Which solvable potential comes closest to the Gaussian well?

In the continuum in three dimensions, H = −∇² + V(r) (ħ = 1, mass ½), with V(r) = −400e^(−r²). With n radial nodes, bound the levels (n = 0, ℓ = 0), (n = 1, ℓ = 0), (n = 1, ℓ = 1) and (n = 2, ℓ = 0) by pointwise comparison with solvable potentials. Errors, in brackets, are relative to the binding energy.

Bounds are rounded outwards (lower ones down, upper ones up). Errors and the gap come from the printed numbers.

Let U be V plus the centrifugal term. If U − W ≥ c everywhere, min–max puts each level above c plus W's level, and U − W ≤ c puts it below. Each c is proved in interval arithmetic, for rounded parameters. Only some of the forms tried are listed. On each side the last is the best, leaving aside any that barely improves on a simpler one. Errors are measured from the middle of the node count's interval.

For n = 0, ℓ = 0, U = −400e^(−r²), and a validated node count gives −341.8953 < E < −341.8952.
- The Coulomb form, W = s(s − 1)/r² − b/r, has the level −b²/(2n + 2s)². With s = 1 and b = 8.75: W = −8.75/r and U − W ≥ −341.4, tightest at r ≈ 0.23. Adding −(8.75/2)² ≈ −19.1 gives E ≥ −361 (5.6%).
- The Pöschl–Teller form, W = α²s(s − 1)/sinh²(αr) − α²b(b + 1) sech²(αr), has the level −α²(b − s − 2n)² if b > s + 2n. With α = 1.1, s = 1 and b = 16.4: W = −345.2856 sech²(1.1r) and U − W ≥ −55.344, tightest at r ≈ 0.27. Adding −(1.1·15.4)² ≈ −286.964 gives E ≥ −342.31 (0.12%).
- From below, the search found no gain from moving s away from 1 in the Coulomb form.
- The oscillator form, W = s(s − 1)/r² + b²r², has the level b(4n + 2s + 1). With s = 1 and b = 19.2: W = 368.64r² and U − W ≤ −398.737, tightest at r ≈ 0.29. Adding 19.2·3 ≈ 57.600 gives E ≤ −341.13 (0.22%).
- Pöschl–Teller, with α = 0.87, s = 1 and b = 25.9: W = −527.339799 sech²(0.87r) and U − W ≤ 127.4427, tightest at r ≈ 0.40. Adding −(0.87·24.9)² ≈ −469.2856 gives E ≤ −341.842 (0.016%).
- From above, the search found no gain from moving s away from 1 in the oscillator form.
The gap is 0.14%. This is how far the two best curves lie from U:
r | 0.07 | 0.14 | 0.25 | 0.38 | 0.52
probability inside r | 2% | 14% | 50% | 86% | 98%
Pöschl–Teller, below | 0.546 | 0.332 | 0.014 | 0.473 | 3.171
Pöschl–Teller, above | 0.099 | 0.086 | 0.048 | 0.002 | 0.077

For n = 1, ℓ = 0, U = −400e^(−r²), and a validated node count gives −269.6445 < E < −269.6444.
- Coulomb, with s = 1 and b = 24.9: W = −24.9/r and U − W ≥ −283.3, tightest at r ≈ 0.33. Adding −(24.9/4)² ≈ −38.8 gives E ≥ −323 (20%).
- Pöschl–Teller, with α = 1.1, s = 1 and b = 16.9: W = −366.0371 sech²(1.1r) and U − W ≥ −37.51, tightest at r ≈ 0.43. Adding −(1.1·13.9)² ≈ −233.78 gives E ≥ −271.3 (0.61%).
- Oscillator, with s = 1 and b = 18.2: W = 331.24r² and U − W ≤ −393.71, tightest at r ≈ 0.43. Adding 18.2·7 ≈ 127.40 gives E ≤ −266.3 (1.2%).
- Pöschl–Teller, with α = 0.89, s = 1 and b = 24.8: W = −506.817264 sech²(0.89r) and U − W ≤ 106.85, tightest at r ≈ 0.56. Adding −(0.89·21.8)² ≈ −376.4376 gives E ≤ −269.587 (0.021%).

For n = 1, ℓ = 1, U = −400e^(−r²) + 2/r², and a validated node count gives −235.451 < E < −235.450.
- Coulomb, with s = 2 and b = 44.9: W = 2/r² − 44.9/r and U − W ≥ −228.7, tightest at r ≈ 0.40. Adding −(44.9/6)² ≈ −56.0 gives E ≥ −285 (21%).
- Pöschl–Teller, with α = 1.1, s = 2 and b = 17.2: W = 2.42/sinh²(1.1r) − 378.7784 sech²(1.1r) and U − W ≥ −26.88, tightest at r ≈ 0.51. Adding −(1.1·13.2)² ≈ −210.83 gives E ≥ −237.8 (1.0%).
- Oscillator, with s = 2 and b = 17.6: W = 2/r² + 309.76r² and U − W ≤ −388.95, tightest at r ≈ 0.51. Adding 17.6·9 ≈ 158.40 gives E ≤ −230.5 (2.1%).
- Pöschl–Teller, with α = 0.9, s = 2 and b = 24.3: W = 1.62/sinh²(0.9r) − 497.9799 sech²(0.9r) and U − W ≤ 98.52, tightest at r = 0. Adding −(0.9·20.3)² ≈ −333.793 gives E ≤ −235.27 (0.077%).

For n = 2, ℓ = 0, U = −400e^(−r²), and a validated node count gives −203.984 < E < −203.983.
- Coulomb, with s = 1 and b = 44.9: W = −44.9/r and U − W ≥ −228.7, tightest at r ≈ 0.40. Adding −(44.9/6)² ≈ −56.0 gives E ≥ −285 (40%).
- Pöschl–Teller, with α = 1.1, s = 1 and b = 17.4: W = −387.3936 sech²(1.1r) and U − W ≥ −21.42, tightest at r ≈ 0.56. Adding −(1.1·12.4)² ≈ −186.05 gives E ≥ −207.5 (1.7%).
- Oscillator, with s = 1 and b = 17: W = 289r² and U − W ≤ −382.93, tightest at r ≈ 0.57. Adding 17·11 ≈ 187.00 gives E ≤ −195.9 (4.0%).
- Pöschl–Teller, with α = 0.91, s = 1 and b = 23.8: W = −488.777744 sech²(0.91r) and U − W ≤ 88.905, tightest at r ≈ 0.75. Adding −(0.91·18.8)² ≈ −292.684 gives E ≤ −203.77 (0.10%).

By these comparisons, the step from (n = 1, ℓ = 1) up to (n = 2, ℓ = 0) is between 27.7 and 34.1, which proves their order.